The saturation field of a spin-(3/2, ½) Heisenberg strip with two sites, one triangle and one square per cell

Each cell n ∈ ℤ has spins aₙ and bₙ of lengths 3/2 and ½ (ħ = 1), and

H = H₀ − h Sᶻ_total, with H₀ = Σₙ [aₙ·bₙ + bₙ·aₙ₊₂ − 0.75 aₙ·aₙ₊₁ + bₙ·bₙ₊₂].

Bracket h_sat, the least h at which the polarized state is a ground state.

Upper bounds are rounded up.

The polarized state has ⟨H₀⟩ = 2 × 3/4 − 0.75 × 9/4 + 1/4 = 0.0625 per cell. A magnon (one spin lowered by a step) of momentum k costs an eigenvalue of h + T, where the Hermitian matrix T has

T_aa = 1.25 − 2.25 cos k, T_bb = −4 + cos 2k, T_ab = 0.5√3 (1 + e^(−2ik)).

With u = cos k, det(h + T) = h² + 2u²h − 2.25uh − 3.75h − 4.5u³ − 0.5u² + 11.25u − 6.25. This is h(h − 4) at k = 0 and h² + 0.5h − 13.5 at k = π. Over all k, the largest root in h occurs at cos k = 0. Below it a magnon lowers the energy, so h_sat ≥ h₁ = 5, where det(h + T) = −4.5u²(u − 19/9).

For each spin let ν = s − Sᶻ and β = S⁺/√(2s). Then, summing the quadratic form over sites, H = const + β†(h + T)β + V, with

V = Σₙ [ν(aₙ)ν(bₙ) + ν(bₙ)ν(aₙ₊₂) − 0.75 ν(aₙ)ν(aₙ₊₁) + ν(bₙ)ν(bₙ₊₂) + (h + 1.25) ν(aₙ)(ν(aₙ) − 1)/3].

Magnons attract through ν(aₙ)ν(aₙ₊₁), so h₁ might not suffice.

From above, H is the sum of the translates of

K = (1/2) (a₂·b₂ + a₃·b₃) + b₁·a₃ − (3/4) a₂·a₃ + b₁·b₃ − h[(1/2) (aᶻ₂ + aᶻ₃) + (1/3) (bᶻ₁ + bᶻ₂ + bᶻ₃)],

whose polarized state lies below all its states with 1, 2, 3 and 4 magnons beyond h ≈ 7.0692, 4.817, 3.473 and 2.249 respectively (no larger number needs more than the highest of these), so h_sat ≤ 7.070. Adding to K the best terms that cancel between translates gives 5.00001.

So 5 ≤ h_sat ≤ 5.00001, which is within 0.00001 of h₁. The upper bound comes from K with the best terms added, by a separate certificate that is not printed.

With coupling g on aₙ·bₙ + bₙ·aₙ₊₂ + bₙ·bₙ₊₂, the cluster b₁…a₄ confirms each h₁ as h_sat to 0.00001:

g | h₁ | reached at
0.25 | 1.25 | cos k = 0
0.5 | 2.5 | cos k = 0
1.5 | 7.5 | cos k = 0
2 | 10 | cos k = 0
3 | 15 | cos k = 0